⁴³Sc in the f7/2–p3/2–p1/2–f5/2 shell model with a surface delta force

⁴³Sc is modelled as one proton and two neutrons outside an inert ⁴⁰Ca core, in the finite basis of the orbits 0f7/2, 1p3/2, 1p1/2 and 0f5/2 at ε = 0, 2.1, 4 and 6.5 MeV. They interact only through the surface delta force −4πA δ(Ω₁₂), with all radial integrals set to 1 and A = 0.5 MeV. Bound the ground-state energy E, the lowest of 472 levels.

Bounds are rounded outwards (lower ones down, upper ones up). Gaps come from the printed numbers, and each set of other percentages is rounded to sum to 100%, counting any unlisted rest.

Some diagonal elements of the interaction V, in MeV:
f7/2–f7/2, J = 0…7: −2.00, −1.05, −0.48, −0.49, −0.23, −0.47, −0.12, −0.82
f7/2–p3/2, J = 2…5: −0.69, −0.76, −0.06, −1.33 (T = 0) and −1.03, 0, −0.32, 0 (T = 1)
p3/2–p3/2, J = 0…3: −1.00, −0.60, −0.20, −0.60
Between J = 0 pairs in f7/2, p3/2, p1/2, f5/2, V ≈ [−2.00, −1.41, −1.00, −1.73; −1.41, −1.00, −0.71, −1.22; −1.00, −0.71, −0.50, −0.87; −1.73, −1.22, −0.87, −1.50].

Average over all determinants of protons (f7/2)¹, neutrons (f7/2)². Pair counts times means of the unrounded V, isospin 0 then 1, are (9/8)·(−0.667) + 1.875·(−0.286) for f7/2–f7/2. With Σε = 0, this centroid gives E ≤ −1.28.

H is the sum over 3 pairs of V + (ε₁ + ε₂)/2, whose lowest eigenvalues, with their (J, T), are at least −3.354 (0, 1), −2.810 (1, 0), −1.880 (3, 0) and −1.622 (2, 1). So E ≥ 3·(−3.354) ≥ −10.07.

Minimizing ⟨H⟩ over two-body density matrices that obey necessary conditions gives a lower bound. Coupled to good angular momentum, the matrix has 195 entries, with ⟨T²⟩ ≥ 3/4. D, Q and G require ⟨O†O⟩ ≥ 0 for O = aa, a†a† and a†a, and T1 and T2 require ⟨O†O + OO†⟩ ≥ 0 for a†a†a† and a†a†a, in blocks labelled by the rank and isospin of O. Where a row's optimum clearly violates a block not yet imposed, one is named.
conditions | blocks, largest size | E ≥ | gap | violated eigenvalue | time
D | 14, 8 | −10.07 | 125% | G(1, 0): −0.14 | 60 ms
DQ | 28, 8 | −10.07 | 125% | G(1, 0): −0.14 | 0.1 s
DG | 30, 13 | −6.78 | 41% | T2(7/2, 1/2): −0.012 | 0.3 s
DQG | 44, 13 | −6.78 | 41% | T2(7/2, 1/2): −0.012 | 0.3 s
+T1 | 63, 61 | −6.78 | 41% | T2(7/2, 1/2): −0.012 | 3 s
+T2 | 84, 183 | −6.58 | 36% | – | 41 s
From above, Hartree–Fock (0.2 s) gives −3.36 and diagonalization (472 states, 20 ms) gives −5.18. So −6.58 ≤ E ≤ −5.18 MeV, with the lower bound from the +T2 row, whose own certificate isn't printed. Gaps to that upper bound are shares of 3.90 MeV, the trial state's gain below the centroid.

In the trial state, the DQG certificate's squares make up its gap of 1.60 MeV (G 81%, D 19%). Of its 16 G blocks, these matter most. Listed, from unrounded values, are the lowest eigenvalue at the DQ optimum, the MeV lost if the block is dropped, its squares' value in the trial state, and the main transitions in its leading square.
block | eigenvalue | loss | value | transitions
(1, 0) | −0.14 | 0.31 | 0.37 | 58% f5/2→f5/2, 21% f5/2→f7/2, 11% f7/2→f7/2
(3, 0) | −0.14 | 0.041 | 0.46 | 33% f7/2→f7/2, 18% p1/2→f7/2, 13% f5/2→f5/2
(2, 0) | −0.08 | 0.013 | 0.18 | 37% p3/2→f7/2, 22% f5/2→p1/2, 16% f7/2→p3/2
(5, 0) | −0.14 | 0.0060 | 0.20 | 69% f5/2→f7/2, 14% f7/2→f7/2, 9% f5/2→f5/2

The orbits' occupations (uncertified), and the number of pairs in the fullest J = 0 isotriplet, with I the total spin:
optimum | f7/2 | p3/2 | p1/2 | f5/2 | pairs | ⟨I²⟩
DQ | 2.26 | 0.43 | 0.12 | 0.20 | 3.00 | −39.0
DQG | 2.34 | 0.45 | 0.09 | 0.12 | 1.54 | 2.2
+T1 | 2.34 | 0.45 | 0.09 | 0.12 | 1.54 | 2.2
+T2 | 2.33 | 0.46 | 0.10 | 0.12 | 1.38 | 1.6
Hartree–Fock | 2.36 | 0.51 | 0.08 | 0.05 | 0.26 | 27.4
diagonalization | 2.45 | 0.38 | 0.08 | 0.09 | 0.83 | 15.8

The lowest level of each of these spins, with the same H, has these two lower bounds and upper bound:
I | DQG | +T2 | E ≤
1/2 | −6.76 | −6.57 | −4.14
3/2 | −6.77 | −6.56 | −4.85
5/2 | −6.72 | −6.45 | −3.52
7/2 | −6.55 | −6.24 | −5.18
9/2 | −6.23 | −5.81 | −2.53
11/2 | −5.64 | −5.25 | −3.21
13/2 | −4.86 | −4.57 | −1.65
These figures can't order I = 1/2, 3/2, 5/2, 9/2 or 11/2 against I = 7/2. Above the I = 7/2 level, I = 13/2 lies at 0.61 to 4.59 MeV.